Handy–Bessis bounds for a superconducting island with Josephson energy −25 cos φ − 0.8 cos 4φ

A superconducting island has H = 4n² + V in units of its charging energy e²/2C, with V = −25 cos φ − 0.8 cos 4φ. The phase φ has period 2π, and n = −i d/dφ counts Cooper pairs, with no cut-off. V has a local minimum of −25.8 at φ = 0; a local maximum of 24.2 at φ = π. Bound the lowest level, E₀.

Bounds, including derived ones, are rounded outwards (lower ones down, upper ones up). Widths come from the printed numbers.

The lowest state has no node, so cₜ = ∫ψ cos tφ dφ are the moments of a positive measure. For a test function h, (H − E)h = R with
  R = −4h″ + (−25 cos φ − 0.8 cos 4φ − E)h.
At E = E₀, ∫Rψ dφ = 0. Taking h = cos tφ gives
  −0.4cₜ₊₄ − 12.5cₜ₊₁ + [4t² − E]cₜ − 12.5cₜ₋₁ − 0.4cₜ₋₄ = 0
With c₀ = 1, in terms of E, c₁, c₂ and c₃,
  c₄ = −1.25E − 31.25c₁
  c₅ = −31.25 + 10c₁ − 2.5Ec₁ − 31.25c₂ − c₃
  c₆ = −31.25c₁ + 39c₂ − 2.5Ec₂ − 31.25c₃
  c₇ = (625E + 15609c₁ − 500c₂ + 1440c₃ − 40Ec₃)/16
  c₈ = (15609 − 3200E + 50E² − 85000c₁ + 2500Ec₁ + 15625c₂)/16

Their Toeplitz matrix must be positive. Where that fails, some h has R > 0, which the integral above forbids at E₀. At E = −21,
  h = 2 + cos 2φ
  h″ = −4 cos 2φ
  R = 42 − 62.5 cos φ + 36.6 cos 2φ − 12.5 cos 3φ − 1.6 cos 4φ − 0.4 cos 6φ
R is positive, with minimum 1.6 at φ = 0. As h > 0 too, the local energy E + R/h exceeds E, and E₀ > −21 (Barta).
At E = −18.3,
  h = 285.3 + 408 cos φ + 168 cos 2φ + 44 cos 3φ + 10 cos 4φ + 2 cos 5φ + cos 6φ
  h″ = −408 cos φ − 672 cos 2φ − 396 cos 3φ − 160 cos 4φ − 50 cos 5φ − 36 cos 6φ
  R = 116.99 − 152.5 cos φ + 44.8 cos 2φ + cos 3φ + 19.76 cos 4φ − 64.1 cos 5φ + 70.1 cos 6φ − 30.1 cos 7φ − 4 cos 8φ − 0.8 cos 9φ − 0.4 cos 10φ
R is positive, with minimum 0.75 at φ = 0. Also h > 0, so E₀ > −18.3.
At E = −12,
  h = −1 − 3 cos φ − cos 2φ
  h″ = 3 cos φ + 4 cos 2φ
  R = 25.5 − 10.5 cos φ + 9.9 cos 2φ + 13.7 cos 3φ + 0.8 cos 4φ + 1.2 cos 5φ + 0.4 cos 6φ
R is positive, with minimum 2.2 at φ ≈ ±1.05. Here h changes sign at φ ≈ ±1.57. Kept only where h < 0, so that hR < 0, the test function is a trial state of energy below E, so E₀ < −12.
At E = −18.24,
  h = −276.4 − 420 cos φ − 166 cos 2φ − 45 cos 3φ − 10 cos 4φ − 2 cos 5φ − cos 6φ
  h″ = 420 cos φ + 664 cos 2φ + 405 cos 3φ + 160 cos 4φ + 50 cos 5φ + 36 cos 6φ
  R = 212.464 − 337 cos φ + 195.46 cos 2φ − 72.8 cos 3φ − 13.78 cos 4φ + 69.02 cos 5φ − 70.84 cos 6φ + 30.5 cos 7φ + 4 cos 8φ + 0.8 cos 9φ + 0.4 cos 10φ
R is positive, with minimum 1.8 at φ ≈ ±0.368. Here h changes sign at φ ≈ ±2.40, so E₀ < −18.24.
The table has the best bounds found as more moments are used, each with an exactly checked h. Diagonalization guides the search for E. The interval's width is relative to the first excitation energy, E₁ − E₀ ≈ 13.4.

moments up to | largest parity block | E₀ | width | seconds
harmonic 4 | 3 | [−25.9, 24.4] | 3.8 | 0.03
harmonic 6 | 4 | [−20.4, −14.0] | 0.48 | 0.03
harmonic 8 | 5 | [−18.56, −17.92] | 0.048 | 0.04
harmonic 10 | 6 | [−18.290, −18.248] | 0.0031 | 0.05
harmonic 12 | 7 | [−18.2709, −18.2688] | 1.6×10⁻⁴ | 0.06
harmonic 14 | 8 | [−18.269894, −18.269812] | 6.1×10⁻⁶ | 0.08
harmonic 16 | 9 | [−18.2698544, −18.2698518] | 1.9×10⁻⁷ | 0.09

E₀ is concave in the coefficient of cos 4φ in V, with slope ⟨cos 4φ⟩. The same method gives E₀ ≥ −18.303253 at −1.1 and E₀ ≥ −18.238122 at −0.5. The chords to E₀ ≤ −18.2698518 at −0.8 put ⟨cos 4φ⟩ in [0.1057, 0.1114], and diagonalization gives 0.1086.

Let E* be the lowest level for V = −25 cos φ − 0.4 cos 4φ. With test functions h,
  R = −4h″ + (−25 cos φ − 0.4 cos 4φ − E)h
  −0.2cₜ₊₄ − 12.5cₜ₊₁ + [4t² − E]cₜ − 12.5cₜ₋₁ − 0.2cₜ₋₄ = 0
  c₄ = −2.5E − 62.5c₁
  c₅ = −62.5 + 20c₁ − 5Ec₁ − 62.5c₂ − c₃
  c₆ = −62.5c₁ + 79c₂ − 5Ec₂ − 62.5c₃
At E = −18.5,
  h = 24 + 26 cos φ + 14 cos 2φ + 2 cos 3φ + cos 4φ
  h″ = −26 cos φ − 56 cos 2φ − 18 cos 3φ − 16 cos 4φ
  R = 118.8 − 190.4 cos φ + 130.2 cos 2φ − 83.7 cos 3φ + 47.9 cos 4φ − 17.7 cos 5φ − 2.8 cos 6φ − 0.4 cos 7φ − 0.2 cos 8φ
R is positive, with minimum 1.7 at φ = 0. Also h > 0, so E* > −18.5.
At E = −18,
  h = −21.8 − 35 cos φ − 14 cos 2φ − 3 cos 3φ − cos 4φ
  h″ = 35 cos φ + 56 cos 2φ + 27 cos 3φ + 16 cos 4φ
  R = 45.3 − 49.4 cos φ + 1.8 cos 2φ + 32.5 cos 3φ − 35.78 cos 4φ + 19.5 cos 5φ + 2.8 cos 6φ + 0.6 cos 7φ + 0.2 cos 8φ
R is positive, with minimum 0.99 at φ ≈ ±0.515. Here h changes sign at φ ≈ ±2.07, so E* < −18.
Moments up to harmonic 16 put E* in [−18.2279155, −18.2279150], and E* − E₀ in [0.0419363, 0.0419394].